Weighted cluster bounds for the attractive Hubbard model on a chain with triangles, 7-rings and four sites per cell at n = 13/8

Spin-½ electrons move on an infinite one-dimensional lattice with sites A, B, C and D in each cell. Each cell's bonds, with the far end's cell offset in brackets, are of four types:
  α: B–C, C–D
  β: B–D
  γ: A–B(1), D–A(1)
  δ: B–D(1)
Coordination numbers are 2 for A and C, and 4 for B and D.

  H = −Σ_bonds t T_ij + Σ_sites U d_i,

with T_ij = Σ_σ (c†_iσ c_jσ + h.c.), n_i = n_i↑ + n_i↓ and d_i = n_i↑ n_i↓. Here t = 1 and U = −2. There are n = 13/8 electrons per site, or 13/2 per cell, and e is the ground-state energy per site. How well do clusters of 2 to 8 sites, and stars, bound e from below?

Bounds are rounded outwards (lower ones down, upper ones up), and levels are rounded down unless marked “about”; a tiny safety margin can shift even round values. Unless stated otherwise, gaps and percentages come from the printed numbers.

Single bonds. Sharing each site's terms equally among its bonds writes H − μ Σ n_i, with μ = 1.4, as a sum of two-site operators h.
  α, 2 per cell (1 = B, 2 = C): h = −T_12 − 0.5 d_1 − d_2 − 0.35 n_1 − 0.7 n_2. With N = 0 to 4 electrons the lowest levels are 0, −0.525 − 0.025√1649 ≥ −1.5402, −3.5819, −2.325 − 0.025√1889 ≥ −3.4116 and −3.6.
  β, 1 per cell (1 = B, 2 = D): h = −T_12 − 0.5(d_1 + d_2) − 0.35(n_1 + n_2). The levels are 0, −1.35, −0.95 − 0.25√65 ≥ −2.9656, −2.55 and −2.4.
  γ, 2 per cell (1 = A, 2 = B): h = −T_12 − d_1 − 0.5 d_2 − 0.7 n_1 − 0.35 n_2. The levels are 0, −0.525 − 0.025√1649 ≥ −1.5402, −3.5819, −2.325 − 0.025√1889 ≥ −3.4116 and −3.6.
  δ, 1 per cell (1 = B, 2 = D): the same h as β.
A cell has ⟨Σ n_i⟩ = 6.5, so e ≥ [2 × (−3.6) − 2.9656 + 2 × (−3.6) − 2.9656 + 1.4 × 6.5]/4 = −2.8078.

Stars. Give each site its own terms, with μ = −0.2, and half of each of its bonds. Its neighbours then enter through a single orbital 2, with hopping ½√(Σt²).
  A: Σt² = 2 × 1², so h = −√0.5 T_12 − 2 d_1 + 0.2 n_1, with lowest levels 0, 0.1 − 0.1√51 ≥ −0.6142, −2.1356, −0.7 − 0.1√131 ≥ −1.8446 and −1.6 for N = 0 to 4.
  B and D: Σt² = 4 × 1², so h = −T_12 − 2 d_1 + 0.2 n_1, with lowest levels 0, 0.1 − 0.1√101 ≥ −0.9050, −2.5908, −0.7 − 0.1√181 ≥ −2.0454 and −1.6 for N = 0 to 4.
  C: Σt² = 2 × 1², so h = −√0.5 T_12 − 2 d_1 + 0.2 n_1, with lowest levels 0, 0.1 − 0.1√51 ≥ −0.6142, −2.1356, −0.7 − 0.1√131 ≥ −1.8446 and −1.6 for N = 0 to 4.
So e ≥ [−2.1356 + 2 × (−2.5908) − 2.1356 − 0.2 × 6.5]/4 = −2.6882.

Upper bounds come from trial states. Uncorrelated sites, filled at random so as to minimize just the on-site terms, have energy −1.625. A BCS state (on-site pair amplitudes up to 0.17) gives e ≤ −2.1921. Matrix-product states of bond dimension 16, 40 and 100 give e ≤ −2.1661, −2.1888 and −2.2039. A gap is the distance from a lower bound to −2.2039, relative to the energy −1.625 + 2.2039 = 0.5789 gained over the uncorrelated sites.

Anderson's clusters. Averaging a ground state over the lattice's symmetries keeps its energy and gives equivalent terms equal means. The equivalent sites are B ~ D. So if a cluster operator h has the same total coefficient, for each type of term, as one cell of H − μ Σ n_i, then 4e − 6.5μ = ⟨h⟩, which is at least the lowest level λ of h over all sectors of particle number and Sᶻ. Each bound has its own best μ, and a cluster's means refer to a mixture of the lowest states of h with the right density. Several clusters (I, II, …) may share h, and then their λ add. In equal sharing, each of them counts once for every symmetric copy that it has per cell. The table gives the lower bound on e when each total is shared equally, and when the shares are optimized. Sites are named by position, so B1 is site B of cell 1.
row | sites | shape | bonds | largest sector | equal weights | optimized | gap | seconds
(a) | B0 C0 D0; A0 B1 D2 | triangle; path | 2α 1β; 1γ 1δ | 9 | −2.5373 | −2.4388 | 41% | 0.1
(b) | A0 B1 C1 D1; B0 C0 D0 D1 | triangle, one dangling site; triangle, one dangling site | 2α 1β 1γ; 2α 1β 1δ | 36 | −2.6763 | −2.4211 | 38% | 0.1
(c) | A0 B0 B1 C1 D1 | triangle, two dangling sites | 2α 1β 1γ 1δ | 100 | −2.5512 | −2.3997 | 34% | 0.1
(d) | A0 B1 C1 D1 D2 | triangle, two dangling sites | 2α 1β 1γ 1δ | 100 | −2.6528 | −2.3848 | 31% | 0.1
(e) | A0 B0 C0 D0 B1 D1 | triangle, three dangling sites | 2α 2β 1γ 1δ | 400 | −2.5443 | −2.3778 | 30% | 0.3
(f) | B0 B1 C1 D1 A2 B3 | triangle, three dangling sites | 2α 1β 2γ 1δ | 400 | −2.4666 | −2.3193 | 20% | 0.4
(g) | A0 B0 C0 D0 B1 C1 D1 | two triangles, one dangling site | 4α 2β 1γ 1δ | 1225 | −2.5637 | −2.3742 | 29% | 1
(h) | A0 B0 B1 C1 D1 A2 D2 | triangle, four dangling sites | 2α 1β 2γ 2δ | 1225 | −2.5366 | −2.3203 | 20% | 0.5
(i) | A0 B0 C0 D0 A1 B1 C1 D1 | two triangles, two dangling sites | 4α 2β 2γ 1δ | 4900 | −2.3734 | −2.3677 | 28% | 7
(j) | A0 B1 C1 D1 B2 C2 D2 A3 | two triangles, two dangling sites | 4α 2β 2γ 1δ | 4900 | −2.4906 | −2.3145 | 19% | 6
With equal weights (b), (c), (d), (e), (g), (h) and (j) each lose to some smaller cluster. Optimized, (f) with 6 sites beats every equal-weight row. At equal size, optimized (h) beats (g) despite having fewer bonds.

Number the sites as listed, from 1. Row (a) has bonds α 12 23, β 13 in I and γ 12, δ 23 in II. Its optimized weights, at μ = 1.17, round to
  h on I = −2(T_12 + T_23)/2 − T_13 − 0.68(d_1 + d_3)/2 − 2 d_2 − 1.5(n_1 + n_3)/2 − 1.17 n_2.
  h on II = −2 T_12 − T_23 − 2 d_1 − 3.5 d_2 + 0.18 d_3 − 1.17 n_1 − 0.02 n_2 − 0.82 n_3.
With 0, 1, 2, … electrons the lowest levels are about 0.00, −2.90, −6.37, −7.01, −8.019, −7.93, −8.020 on I; 0.00, −2.87, −7.08, −8.16, −9.341, −9.19, −9.340 on II. The proved minima give e ≥ [−8.0201 − 9.3408 + 1.17 × 6.5]/4 ≥ −2.4390. A separate certificate, not shown, has less rounded coefficients, and its own minima over all particle numbers give −2.4388.

Row (d) has bonds α 23 34, β 24, γ 12, δ 25. Its optimized weights, at μ = 0.41, round to
  h = −1.02 T_23 − 0.98 T_34 − T_24 − 2 T_12 − T_25 − 2 d_1 − 3.44 d_2 − 0.56 d_5 − 2 d_3 − 0.41 n_1 − 0.48 n_2 − 0.36 n_4 + 0.02 n_5 − 0.41 n_3.
The levels are about 0.00, −3.26, −7.80, −9.09, −11.09, −11.42, −12.204, −12.15, −12.204, −11.60, −11.28. The proved minimum gives e ≥ [−12.2041 + 0.41 × 6.5]/4 ≥ −2.3848.

Row (e) has bonds α 23 34, β 24 56, γ 15, δ 26. Its optimized weights, at μ = 0.83, round to
  h = −1.03 T_23 − 0.97 T_34 − 0.57 T_24 − 0.43 T_56 − 2 T_15 − T_26 − 2 d_1 − 1.5 d_2 + 0.11 d_4 − 0.88 d_5 − 1.73 d_6 − 2 d_3 − 0.83 n_1 − 0.24 n_2 − 0.45 n_4 − 1.1 n_5 + 0.13 n_6 − 0.83 n_3.
The levels are about 0.00, −3.01, −6.78, −9.17, −12.28, −13.13, −14.71, −14.76, −14.903, −14.907, −14.907, −14.70, −14.64. The proved minimum gives e ≥ [−14.9074 + 0.83 × 6.5]/4 = −2.3781. A separate certificate with less rounded coefficients gives −2.3778.

Row (f) has bonds α 23 34, β 24, γ 45 56, δ 14. In its certificate, at μ = 0.31, h is the sum over rows of the coefficient times the average of the operators.
operators | equal share | mean at equal shares (uncertified) | optimized coefficient, rounded
T_ij on α bonds, total −2:
  T_23 | 1/2 | 0.27 | −0.96
  T_34 | 1/2 | 0.53 | −1.04
T_ij on γ bonds, total −2:
  T_45 | 1/2 | 0.99 | −1.23
  T_56 | 1/2 | 0.22 | −0.77
d_i on B and D, total −4:
  d_1 | 1/4 | 0.72 | −0.72
  d_2 | 1/4 | 0.63 | −0.16
  d_4 | 1/4 | 0.20 | −3.21
  d_6 | 1/4 | 0.94 | 0.09
n_i on B and D, total −0.62:
  n_1 | 1/4 | 1.68 | 0.06
  n_2 | 1/4 | 1.47 | −0.39
  n_4 | 1/4 | 0.83 | 0.03
  n_6 | 1/4 | 1.94 | −0.32
The terms that leave no choice add −T_24 − T_14 − 2 d_5 − 2 d_3 − 0.31 n_5 − 0.31 n_3.
The levels are about 0.00, −2.64, −6.18, −7.52, −9.44, −10.11, −11.13, −11.16, −11.294, −11.292, −11.291, −10.74, −10.48. The proved minimum gives e ≥ [−11.2939 + 0.31 × 6.5]/4 ≥ −2.3198. A separate certificate with less rounded coefficients gives −2.3193. Equal weights let ⟨n_6⟩ exceed ⟨n_4⟩ by 1.11, and the optimum brings both to about 1.42.

Reweighting (f) gains 0.1473, or 56% of its gap at equal weights. By the unrounded bounds of separate runs, reweighting only d_i gives 93% of that gain, only n_i gives 79% and only T_ij gives 27%. Reweighting all but d_i gives 79%, all but n_i gives 98% and all but T_ij gives 97%.

The gap 0.1154 of (f) splits among the terms of H by the difference of their uncertified means:
term | coefficient per site | mean in the bound | in the best trial state | part of the gap
T_ij on α bonds | −0.5 | 0.08446 | 0.20748 | −0.0615
T_ij on β bonds | −0.25 | 0.94925 | 0.66769 | 0.0704
T_ij on γ bonds | −0.5 | 0.72340 | 0.54053 | 0.0914
T_ij on δ bonds | −0.25 | 1.09567 | 0.98824 | 0.0269
d_i on A | −0.5 | 0.73615 | 0.80862 | −0.0362
d_i on B and D | −1 | 0.55325 | 0.55101 | 0.0022
d_i on C | −0.5 | 0.96557 | 0.92133 | 0.0221
These approximate parts add up to 0.1153.

Result: −2.3145 ≤ e ≤ −2.2039, a gap of 19%. The lower bound comes from row (j), by a separate certificate that is not shown. The best mean-field energy found, −2.1921, is too high by 0.0118 to 0.1224.